A strict-correlation bound on the ground state of four electrons hopping on 5 sites of a simple cubic lattice

A finite lattice model has four spin-½ electrons, at most two per site. The sites are A (0,0,0), B (1,0,0), C (0,0,1), D (1,0,1), E (0,1,1). The Coulomb pair energy 60/r is rounded to w = 60, 42, 35 at squared distances r² = 1, 2, 3. A pair on one site has w = 180. A uniform field, adding 18 per unit of the first coordinate, gives the rounded site energies v = A 0, B 18, C 0, D 18, E 0. With n_i counting the particles on site i, the Hamiltonian is Ĥ = T + Σ v_i n_i + W, where W is the total repulsion and T hops with amplitude −t = −5 along the bonds AB, AC, BD, CD, CE. E₀ is its lowest eigenvalue.

Bounds are rounded outwards (lower ones down, upper ones up). Gaps come from the printed numbers.

The pair energies are
    A   B   C   D   E
A 180  60  60  42  42
B     180  42  60  35
C         180  60  60
D             180  42
E                 180

Upper bounds. Without hopping, a best configuration (list of occupied sites) is ABCE, with repulsion 60 + 60 + 42 + 42 + 35 + 60 = 299 and site energy 18, so E₀ ≤ 317. A trial vector from diagonalizing 100 states of least |S_z| gives E₀ ≤ 308.90, with ⟨n⟩ = A 0.98, B 0.93, C 0.60, D 0.49, E 1.00. Gaps are relative to the 8.10 that hopping gains.

Lower bounds. For any potential u, Ĥ = (T + Σ (v_i + u_i) n_i) + (W − Σ u_i n_i). The first part describes free fermions, and is at least the sum of its lowest filled levels, which are rounded down here. The second is classical, and is at least its minimum over the 45 configurations.
1. Take u = 0. The filled levels sum to −2·7.99 − 2·0.68 = −17.34. The classical minimum is 281, at ABDE. So E₀ ≥ 263.66 (gap 559%).
2. Take u = −v, which leaves bare hopping. The filled levels sum to −2·10.68 − 2·3.32 = −28.00. The classical minimum is 299 + 18 = 317, at ABCE (tied with ABDE). So E₀ ≥ 289.00 (gap 246%).
3. Take the mean field of the trial occupations, Σ_{j≠i} w_ij ⟨n_j⟩ + 90⟨n_i⟩, rounded and shifted: u = (24, 13, 22, 0, 1). The filled levels sum to −2·0.28 + 2·12.76 = 24.96. The classical minimum is 299 − 60 = 239, at ABCE. So E₀ ≥ 263.96 (gap 555%).
4. Maximize over u, which is Kohn–Sham theory with the strictly correlated functional, and round: u = (15, 0, 24, 6, 21). The filled levels sum to 2·8.59 + 2·17.45 = 52.08. The classical minimum is 299 − 60 = 239, at ABCE (tied with ABDE). So E₀ ≥ 291.08 (gap 220%).

Before u is rounded, mixtures of the free ground states and of the classical minima share one density, A 1.00, B 1.00, C 0.83, D 0.17, E 1.00 (uncertified). The determinant of the filled levels is itself a trial state, with energy at most 406.5, which is worse than not hopping at all. The gap of 17.82 has two sources: the trial vector lies 15.95 above step 4's sum of levels and 1.87 above its classical minimum. Eight of the vector's likeliest configurations are
configuration | repulsion W | Σu | W − Σu above its minimum | probability
ABCE | 60 + 60 + 42 + 42 + 35 + 60 = 299 | 60 | 0 | 0.499
ABDE | 60 + 42 + 42 + 60 + 35 + 42 = 281 | 42 | 0 | 0.398
ACDE | 60 + 42 + 42 + 60 + 60 + 42 = 306 | 66 | 1 | 0.070
BCDE | 42 + 60 + 35 + 60 + 60 + 42 = 299 | 51 | 9 | 0.016
ABCD | 60 + 60 + 42 + 42 + 60 + 60 = 324 | 45 | 40 | 0.0047
ABEE | 60 + 42 + 42 + 35 + 35 + 180 = 394 | 57 | 98 | 0.0025
AADE | 180 + 42 + 42 + 42 + 42 + 42 = 390 | 57 | 94 | 0.0019
BBCE | 180 + 42 + 35 + 42 + 35 + 60 = 394 | 45 | 110 | 0.0018

Changing the hopping, with u optimized anew and each gap relative to that hopping's gain:
t | E₀ ≥, with u = 0 | E₀ ≥, best u | E₀ ≤ | gap
1 | 278.0 | 311.82 | 315.85 | 350%
3 | 271.3 | 301.47 | 312.77 | 267%
5 | 263.6 | 291.08 | 308.90 | 220%
10 | 241.5 | 264.88 | 296.45 | 154%
30 | 136.5 | 156.25 | 220.00 | 66%
100 | −252.7 | −234.14 | −143.68 | 20%